A ground-state bootstrap for a spin-½ chain with XIX, XX, XZ, ZX and Z terms

Each site n ∈ ℤ has a spin ½, with Pauli matrices Xₙ, Yₙ, Zₙ, and

H = Σₙ [XₙXₙ₊₂ + 0.5 XₙXₙ₊₁ + XₙZₙ₊₁ + ZₙXₙ₊₁ + Zₙ].

Without a trial state, bound ⟨ZₙXₙ₊₁⟩ and the energy per site, e, in every translation-invariant ground state.

Bounds are rounded outwards (lower ones down, upper ones up). Widths and percentages come from the printed bounds.

A ground state is stationary and no local operator A can lower its energy, so ⟨[H, A]⟩ = 0 and ⟨A†[H, A]⟩ ≥ 0. Here

[H, Xₙ] = 2i(Yₙ + Xₙ₋₁Yₙ + YₙXₙ₊₁),
[H, Yₙ] = 2i(−Xₙ − Xₙ₋₁Xₙ + 0.5Xₙ₋₁Zₙ + Zₙ₋₁Zₙ − XₙXₙ₊₁ + 0.5ZₙXₙ₊₁ + ZₙZₙ₊₁ + Xₙ₋₂Zₙ + ZₙXₙ₊₂),
[H, Zₙ] = 2i(−0.5Xₙ₋₁Yₙ − Zₙ₋₁Yₙ − 0.5YₙXₙ₊₁ − YₙZₙ₊₁ − Xₙ₋₂Yₙ − YₙXₙ₊₂).

A semidefinite program over locally translation-invariant density matrices on four spins gives only ⟨ZₙXₙ₊₁⟩ ≥ −0.708. Each line adds one equation, or the real part of one inequality, rescaled and with its strings translated to the origin. It was picked for its gain and brevity, from up to 12 violated ones tried at that step. Its value at the previous optimum and the program's new bound follow.
- A = Z₁Y₂: ⟨2Z₁ − 2Z₁X₂ − X₁Y₂Y₃ + 2X₁Z₂Z₃ − 2Y₁Y₂X₃ − 2Z₁X₂X₃ − 2Z₁Y₂Y₃ + Z₁Z₂X₃ + 2Z₁Z₂Z₃ + 2Z₁Z₂X₄ − 2X₁Y₃Y₄⟩ = 0 (was 1.41), and now ⟨ZₙXₙ₊₁⟩ ≥ −0.692.
- A = X₁X₂ − iX₁Y₂ + X₁Z₂: ⟨6X₁ − 6Z₁ − 13X₁Z₂ − Z₁X₂ − 4Z₁Z₂ − 8X₁X₃ + 2X₁Z₃ + 2Z₁X₃ + 4X₁Z₂X₃ − 4X₁Z₂Z₃⟩ ≥ 4 (was −2.88), and now ⟨ZₙXₙ₊₁⟩ ≥ −0.681.
- A = 2X₁Z₂ − iY₁Z₂: ⟨4X₁ + 5Z₁ + 5X₁X₂ + 11X₁Z₂ + Z₁X₂ + 12X₁X₃ + 4X₁Z₂X₃ + 2Z₁X₂X₃ + 4Z₁X₂Z₃ + 4Z₁X₂X₄⟩ ≤ −4 (was −1.43), and now ⟨ZₙXₙ₊₁⟩ ≥ −0.662.
- A = Y₁: ⟨2X₁ + 4X₁X₂ − X₁Z₂ − Z₁X₂ − 4Z₁Z₂ − 2X₁Z₃ − 2Z₁X₃⟩ = 0 (was 0.90), and now ⟨ZₙXₙ₊₁⟩ ≥ −0.655.

Starting afresh from ⟨ZₙXₙ₊₁⟩ ≤ 0.708:
- A = X₁ + 2X₁X₂ − 2iY₁X₂: ⟨20X₁ + 21Z₁ + 4X₁X₂ + 13X₁Z₂ + 25Z₁X₂ + 8Z₁Z₂ + 12X₁X₃ + 4X₁Z₂X₃ + 8Z₁Z₂X₃⟩ ≤ −12 (was 17.68), and now ⟨ZₙXₙ₊₁⟩ ≤ 0.392.
- A = 2X₂ − iY₂ − X₁X₂: ⟨6X₁ + 3Z₁ + X₁X₂ + 4X₁Z₂ − 2Y₁Y₂ + 8Z₁X₂ − 4X₁Z₂X₃⟩ ≤ −2 (was −0.44), and now ⟨ZₙXₙ₊₁⟩ ≤ 0.340.
- A = Z₁X₂ − iZ₁Y₂: ⟨2X₁ + 2Z₁ + 2X₁X₂ + X₁Z₂ + 5Z₁X₂ + 6X₁X₃ + X₁X₂Z₃ + 2X₁Z₂X₃ + 2Z₁X₂Z₃ + 2X₁X₃Z₄⟩ ≤ −2 (was −0.41), and now ⟨ZₙXₙ₊₁⟩ ≤ 0.316.
- A = Y₁: ⟨2X₁ + 4X₁X₂ − X₁Z₂ − Z₁X₂ − 4Z₁Z₂ − 2X₁Z₃ − 2Z₁X₃⟩ = 0 (was −2.55), and now ⟨ZₙXₙ₊₁⟩ ≤ 0.291.

Starting afresh from e ≤ 2.618:
- A = 3Y₁Y₂ − iZ₁Y₂: ⟨15X₁ + 25Z₁ + 10X₁X₂ + 25X₁Z₂ + 21Z₁X₂ + 40X₁X₃ + 9X₁X₂X₃ + 6X₁X₂Z₃ + 6X₁Z₂X₃ + 6X₁X₂X₄⟩ ≤ 0 (was 94.43), and now e ≤ 0.813.
- A = Y₂ − X₁Y₂: ⟨X₁ − Z₁ − 2X₁X₂ − 3X₁Z₂ − 3Z₁X₂ − 4X₁X₃ + 3X₁X₂X₃ + 2X₁X₂Z₃ + 2X₁Z₂X₃ + 2X₁X₂X₄⟩ ≥ 0 (was −7.46), and now e ≤ 0.430.
- A = X₁ + 2X₁X₂ − 2iY₁X₂: ⟨20X₁ + 21Z₁ + 4X₁X₂ + 13X₁Z₂ + 25Z₁X₂ + 8Z₁Z₂ + 12X₁X₃ + 4X₁Z₂X₃ + 8Z₁Z₂X₃⟩ ≤ −12 (was 17.65), and now e ≤ 0.165.

The state may be averaged over complex conjugation and over the Pauli strings that commute with H, which settles many equations. With the remaining ones that fit the window (for single strings A within it), and the inequalities of all A on k adjacent spins, the bounds are as follows. Widths are those of e, relative to the estimate |e| ≈ 1.65163 from the trial state below.

spins | k | equations | ⟨ZₙXₙ₊₁⟩ | e | width / |e| | time
3 | 1 | 1 | −0.704 to 0.339 | −1.788 to 0.376 | 131% | 0.07 s
4 | 2 | 6 | −0.524 to −0.118 | −1.680 to −1.242 | 27% | 0.2 s
5 | 3 | 28 | −0.474 to −0.303 | −1.6641 to −1.561 | 6.2% | 2 s
6 | 3 | 120 | −0.438 to −0.338 | −1.662 to −1.577 | 5.1% | 30 s

A matrix-product state of bond dimension 32 has ⟨ZₙXₙ₊₁⟩ = −0.4179 and proves e ≤ −1.65163. On five spins:

conditions | ⟨ZₙXₙ₊₁⟩
equations only | −0.592 to 0.622
equations, k = 1 | −0.588 to −0.019
equations, k = 2 | −0.484 to −0.201
equations, k = 3 | −0.474 to −0.303
e ≤ −1.65163 only | −0.472 to −0.301
equations, k = 3, e ≤ −1.65163 | −0.439 to −0.374

On five spins positivity alone gives e ≥ −1.6675, and commutators raise that to −1.6641, closing about 21% of its gap to −1.65163. Without a trial state, the best bounds are −0.438 ≤ ⟨ZₙXₙ₊₁⟩ ≤ −0.338 and −1.662 ≤ e ≤ −1.577. They come from the first table's row for six spins. The programs' certificates are not printed.